3-state Potts model on the compressed body-centred tetragonal lattice, with J₁, J₂, J₃, J₄ and J₅

The infinite compressed body-centred tetragonal lattice consists of the integer points (x, y, z) with all three coordinates even or all odd, with metric R² = 2x² + 2y² + z². Each site has one of 3 colours s, and H = Σ J δ(sᵢ, sⱼ), counting each pair once, with couplings labelled by symmetry class.

class | R² | example | pairs per site
1 | 4 | (0,0,0) to (0,0,2) | 1
2 | 5 | (0,0,0) to (1,1,1) | 4
3 | 8 | (0,0,0) to (2,0,0) | 2
4 | 12 | (0,0,0) to (2,0,2) | 4
5 | 13 | (0,0,0) to (1,1,3) | 4

Bound the ground-state energy per site, E₀, for (J₁, J₂, J₃, J₄, J₅) = (−8, −4, −4, 1, 3), (3, 1, 1, 1, 1), (6, −4, 3, 2, 2) and (10, 5, 4, 1, 2).

With spatial averages P = ⟨δ(sᵢ, sⱼ)⟩, the energy per site is E = J₁P₁ + 4J₂P₂ + 2J₃P₃ + 4J₄P₄ + 4J₅P₅. An inequality that holds in every state of a small cluster can be averaged over all the cluster's symmetry images. That makes it a linear constraint on these moments in any configuration, periodic or not. Below, a, b, c, … are the values on a cluster's sites, in order, and brackets give the classes of their pairs. Each step adds a constraint that the last optimum violates, and minimizes E again. The steps were picked from a wider search, with the final certificate known.

For (−8, −4, −4, 1, 3), E = −8P₁ − 16P₂ − 8P₃ + 4P₄ + 12P₅. Term by term, E ≥ −32 at the moments (P₁, P₂, P₃, P₄, P₅) = (1, 1, 1, 0, 0).
On the right triangle a (0,0,0), b (2,0,0), c (0,0,2) [ac in class 1; ab in 3; bc in 4], weights −1, 1, 1 give ⟨Σ N²⟩ = 3 − 2P₁ − 2P₃ + 2P₄ ≥ 1, or L₁ = 1 − P₁ − P₃ + P₄ ≥ 0. Here N is the total weight of the sites of one colour, and 3 integers with a given sum have the least Σ N² when as equal as possible. It was −1 at the last optimum; now linear programming gives E ≥ −28 at (1, 1, 1, 1, 0).
On the triangle a (0,0,−2), b (2,0,0), c (1,1,1) [bc in 2; ab in 4; ac in 5], weights 1, −1, 1 give ⟨Σ N²⟩ = 3 − 2P₂ − 2P₄ + 2P₅ ≥ 1, or L₂ = 1 − P₂ − P₄ + P₅ ≥ 0. It was −1; now E ≥ −24 at (1, 1, 0, 0, 0).
On (0,0,0), (1,1,1), (2,0,2) [ab, bc in 2; ac in 4], weights 1, −1, 1 give ⟨Σ N²⟩ = 3 − 4P₂ + 2P₄ ≥ 1, or L₃ = 1 − 2P₂ + P₄ ≥ 0. It was −1; now E ≥ −20 at (1, 2/3, 1/3, 1/3, 0).
The certificate is E + 20 = 8L₁ + 8L₂ + 4L₃ + 4P₅, in which no term is negative. From above, a search of periodic cells suggests colour 1 where z ≡ 0, 1, 2 mod 6; otherwise colour 2 (6-site cell). Per cell 2 of 6, 16 of 24, 12 of 12, 8 of 24 and 0 of 24 pairs are alike, and the moments are (1/3, 2/3, 1, 1/3, 0), so E₀ = −20.
Relative to the ordering energy (a uniformly random configuration’s energy minus this one’s), −16/3 + 20 = 44/3, the gap went 82%, 55%, 27%, 0, and dropping one constraint reopens it to 36% (L₁), 55% (L₂) or 27% (L₃). The simpler choice of colour 1 everywhere has moments (1, 1, 1, 1, 1), so the certificate's nonzero term is P₅ = 1, and it lies 4·1 = 4 above the lower bound.

For (3, 1, 1, 1, 1), E = 3P₁ + 4P₂ + 2P₃ + 4P₄ + 4P₅. With L₁ to L₃, E ≥ 0 at (0, 0, 0, 0, 0).
On the tetrahedron a (0,0,0), b (2,0,0), c (0,0,2), d (1,1,3) [ac in 1; cd in 2; ab in 3; bc in 4; ad, bd in 5], unit weights give ⟨Σ N²⟩ = 4 + 2P₁ + 2P₂ + 2P₃ + 2P₄ + 4P₅ ≥ 4+1+1, or L₄ = −1 + P₁ + P₂ + P₃ + P₄ + 2P₅ ≥ 0. It was −1; now E ≥ 2 at (0, 0, 0, 0, 1/2).
On the tetrahedron a (1,−1,−1), b (0,0,0), c (1,1,1), d (2,0,2) [ab, bc, cd in 2; ac, bd in 4; ad in 5], unit weights give ⟨Σ N²⟩ = 4 + 6P₂ + 4P₄ + 2P₅ ≥ 4+1+1, or L₅ = −1 + 3P₂ + 2P₄ + P₅ ≥ 0. It was −1/2; now E ≥ 12/5 at (0, 1/5, 0, 0, 2/5).
On the rectangle a (0,0,0), b (2,0,0), c (0,0,2), d (2,0,2) [ac, bd in 1; ab, cd in 3; ad, bc in 4], unit weights give ⟨Σ N²⟩ = 4 + 4P₁ + 4P₃ + 4P₄ ≥ 4+1+1, or L₆ = −1 + 2P₁ + 2P₃ + 2P₄ ≥ 0. It was −1; now E ≥ 13/5 at (0, 3/10, 1/2, 0, 1/10).
On a (1,1,−1), b (0,0,0), c (2,0,0), d (0,0,2), e (2,0,2) [bd, ce in 1; ab, ac in 2; bc, de in 3; be, cd in 4; ad, ae in 5], unit weights give ⟨Σ N²⟩ = 5 + 4P₁ + 4P₂ + 4P₃ + 4P₄ + 4P₅ ≥ 4+4+1, or L₇ = −1 + P₁ + P₂ + P₃ + P₄ + P₅ ≥ 0. It was −1/10; now E ≥ 8/3 at (0, 1/3, 2/3, 0, 0).
On a (1,−1,−1), b (1,1,−1), c (0,0,0), d (2,0,0), e (1,1,1), f (0,0,2), g (2,0,2) [be, cf, dg in 1; ac, ad, bc, bd, ce, de, ef, eg in 2; ab, cd, fg in 3; ae, cg, df in 4; af, ag, bf, bg in 5], unit weights give ⟨Σ N²⟩ = 7 + 6P₁ + 16P₂ + 6P₃ + 6P₄ + 8P₅ ≥ 9+4+4, or L₈ = −5 + 3P₁ + 8P₂ + 3P₃ + 3P₄ + 4P₅ ≥ 0. It was −1/3; now E ≥ 14/5 at (0, 2/5, 3/5, 0, 0).
On a (1,1,−1), b (0,0,0), c (2,0,0), d (0,0,2), e (2,0,2), with [ab] for δ(a, b), add these lines, whose means follow the arrows:
  2([bd] + [ce]) → 4P₁
  [ab] + [ac] → 2P₂
  2[de] + [bc] → 3P₃
  2([be] + [cd]) → 4P₄
  2([ad] + [ae]) → 4P₅
Over 3⁵ states the least sum is 3, so L₉ = −3 + 4P₁ + 2P₂ + 3P₃ + 4P₄ + 4P₅ ≥ 0. It was −2/5; now E ≥ 26/9 at (0, 1/3, 7/9, 0, 0).
On a (0,0,0), b (2,0,0), c (1,−1,1), d (0,0,2), e (1,1,3), add:
  2[ad] → 2P₁
  2([cd] + [de]) + [ac] + [bc] → 6P₂
  [ab] → P₃
  2([bd] + [ce]) → 4P₄
  2([ae] + [be]) → 4P₅
Over 3⁵ states the least sum is 3, so L₁₀ = −3 + 2P₁ + 6P₂ + P₃ + 4P₄ + 4P₅ ≥ 0. It was −2/9; now E ≥ 3 at (0, 1/3, 2/3, 0, 1/12).
The certificate is E − 3 = (1/2)L₉ + (1/2)L₁₀. Take colour 1 where 2x + 2y + z ≡ 0, 1, 5 mod 9; colour 2 for 3, 4, 8; otherwise colour 3 (9-site cell). Per cell 0 of 9, 12 of 36, 12 of 18, 0 of 36 and 3 of 36 pairs are alike, which matches the optimum, so E₀ = 3.
Relative to the ordering energy, 17/3 − 3 = 8/3, the gap went 113%, 38%, 23%, 15%, 13%, 7.5%, 4.2%, 0, and dropping one constraint reopens it to 7.5% (L₉) or 4.2% (L₁₀). For general couplings the multipliers are (2J₂ + 2J₃ − 4J₅)/3 on L₈, (2J₃ + 5J₅ − 4J₂)/6 on L₉, (3J₅ − 2J₃)/2 on L₁₀, (3J₁ + 2J₂ − 4J₃ − 7J₅)/3 on P₁ and (2J₂ + 2J₃ + 12J₄ − 16J₅)/3 on P₄. Varying J₄ alone, the proof holds for J₄ ≥ 1.

For (6, −4, 3, 2, 2), E = 6P₁ − 16P₂ + 6P₃ + 8P₄ + 8P₅. With L₁ to L₁₀, E ≥ −7 at (0, 2/3, 1/6, 1/3, 0).
On (0,0,0), (2,0,0), (1,1,1) [ac, bc in 2; ab in 3], weights 1, 1, −1 give ⟨Σ N²⟩ = 3 − 4P₂ + 2P₃ ≥ 1, or L₁₁ = 1 − 2P₂ + P₃ ≥ 0. It was −1/6; now E ≥ −13/2 at (0, 5/8, 1/4, 1/4, 0).
On the tetrahedron a (0,0,0), b (2,0,0), c (1,−1,3), d (1,1,3) [ab, cd in 3; ac, ad, bc, bd in 5], unit weights give ⟨Σ N²⟩ = 4 + 4P₃ + 8P₅ ≥ 4+1+1, or L₁₂ = −1 + 2P₃ + 4P₅ ≥ 0. It was −1/2; now E ≥ −11/2 at (0, 5/8, 1/4, 1/4, 1/8).
On (0,0,0), (1,1,1), (0,0,2) [ac in 1; ab, bc in 2], weights 1, −1, 1 give ⟨Σ N²⟩ = 3 + 2P₁ − 4P₂ ≥ 1, or L₁₃ = 1 + P₁ − 2P₂ ≥ 0. It was −1/4; now E ≥ −34/7 at (1/14, 15/28, 5/14, 1/14, 1/14).
On the octahedron a (0,0,0), b (2,0,0), c (1,−1,1), d (1,1,1), e (0,0,2), f (2,0,2) [ae, bf in 1; ac, ad, bc, bd, ce, cf, de, df in 2; ab, cd, ef in 3; af, be in 4], weights 1, 1, −1, −1, 1, 1 give ⟨Σ N²⟩ = 6 + 4P₁ − 16P₂ + 6P₃ + 4P₄ ≥ 1+1, or L₁₄ = 2 + 2P₁ − 8P₂ + 3P₃ + 2P₄ ≥ 0. It was −13/14; now E ≥ −4 at (0, 1/2, 2/3, 0, 0).
On the sites of L₁₀, add:
  2[ad] → 2P₁
  −([ac] + [bc]) − 2[cd] → −4P₂
  [ab] → P₃
  2[bd] + [ce] → 3P₄
  [ae] + [be] → 2P₅
Over 3⁵ states the least sum is −1, so L₁₅ = 1 + 2P₁ − 4P₂ + P₃ + 3P₄ + 2P₅ ≥ 0. It was −1/3; now E ≥ −7/2 at (1/36, 17/36, 1/2, 1/9, 0).
The certificate is E + 7/2 = (1/2)L₁₂ + L₁₄ + 2L₁₅ + 2P₅. Take colour 1 where 3x + 3y + z ≡ 0, 1, 2, 7 mod 12; colour 2 for 3, 8, 9, 10; otherwise colour 3 (12-site cell). Per cell 3 of 12, 24 of 48, 12 of 24, 0 of 48 and 0 of 48 pairs are alike, and the moments are (1/4, 1/2, 1/2, 0, 0), so E₀ = −7/2.
Relative to the ordering energy, 4 + 7/2 = 15/2, the gap went 47%, 40%, 27%, 18%, 6.7%, 0, and dropping one constraint reopens it to 1.1% (L₁₂), 16% (L₁₄) or 6.7% (L₁₅). The simpler choice of colour 1 where x − z ≡ 0 mod 3; colour 2 for 1; otherwise colour 3 (3-site cell) has moments (0, 1/2, 1/2, 1/4, 0), so the certificate's nonzero term is L₁₅ = 1/4, and it lies 2·(1/4) = 1/2 above the lower bound.

For (10, 5, 4, 1, 2), E = 10P₁ + 20P₂ + 8P₃ + 4P₄ + 8P₅. With L₁ to L₁₅, E ≥ 8 at (0, 0, 0, 1, 1/2).
On the parallelogram a (1,1,−1), b (0,0,0), c (1,1,1), d (0,0,2) [ac, bd in 1; ab, bc, cd in 2; ad in 5], unit weights give ⟨Σ N²⟩ = 4 + 4P₁ + 6P₂ + 2P₅ ≥ 4+1+1, or L₁₆ = −1 + 2P₁ + 3P₂ + P₅ ≥ 0. It was −1/2; now E ≥ 75/8 at (1/16, 0, 0, 7/16, 7/8).
On the tetrahedron a (0,0,0), b (2,0,0), c (1,−1,1), d (1,1,1) [ac, ad, bc, bd in 2; ab, cd in 3], unit weights give ⟨Σ N²⟩ = 4 + 8P₂ + 4P₃ ≥ 4+1+1, or L₁₇ = −1 + 4P₂ + 2P₃ ≥ 0. It was −1; now E ≥ 29/3 at (0, 1/4, 0, 2/3, 1/4).
On a (1,−1,−1), b (1,1,−1), c (0,0,0), d (2,0,0), e (1,−1,1), f (1,1,1), g (0,0,2), k (2,0,2) [ae, bf, cg, dk in 1; ac, ad, bc, bd, ce, cf, de, df, eg, ek, fg, fk in 2; ab, cd, ef, gk in 3; af, be, ck, dg in 4; ag, ak, bg, bk in 5], unit weights give ⟨Σ N²⟩ = 8 + 8P₁ + 24P₂ + 8P₃ + 8P₄ + 8P₅ ≥ 9+9+4, or L₁₈ = −7 + 4P₁ + 12P₂ + 4P₃ + 4P₄ + 4P₅ ≥ 0. It was −1/3; now E ≥ 10 at (0, 1/4, 0, 3/4, 1/4).
The certificate is E − 10 = (3/4)L₁₂ + L₁₆ + (5/4)L₁₇ + L₁₈ + 4P₁. Take colour 1 where 3x + 2y + 3z ≡ 0, 2 mod 12; colour 2 for 8, 10; otherwise colour 3 (6-site cell). Per cell 0 of 6, 6 of 24, 0 of 12, 18 of 24 and 6 of 24 pairs are alike, which matches the optimum, so E₀ = 10.
Relative to the ordering energy, 50/3 − 10 = 20/3, the gap went 30%, 9.4%, 5.0%, 0, and dropping one constraint reopens it to 3.8% (L₁₂), 7.5% (L₁₆) or 5.0% (L₁₈). Dropping just L₁₇ costs nothing. As P₄ = 3/4 − (1/8)L₁₂ − (1/2)L₁₆ − (3/8)L₁₇ + (1/4)L₁₈, any configuration within ε of E₀ has 3/4 − (1/2)ε ≤ P₄ ≤ 3/4 + (1/4)ε.

The searches whose results were kept took 3 s.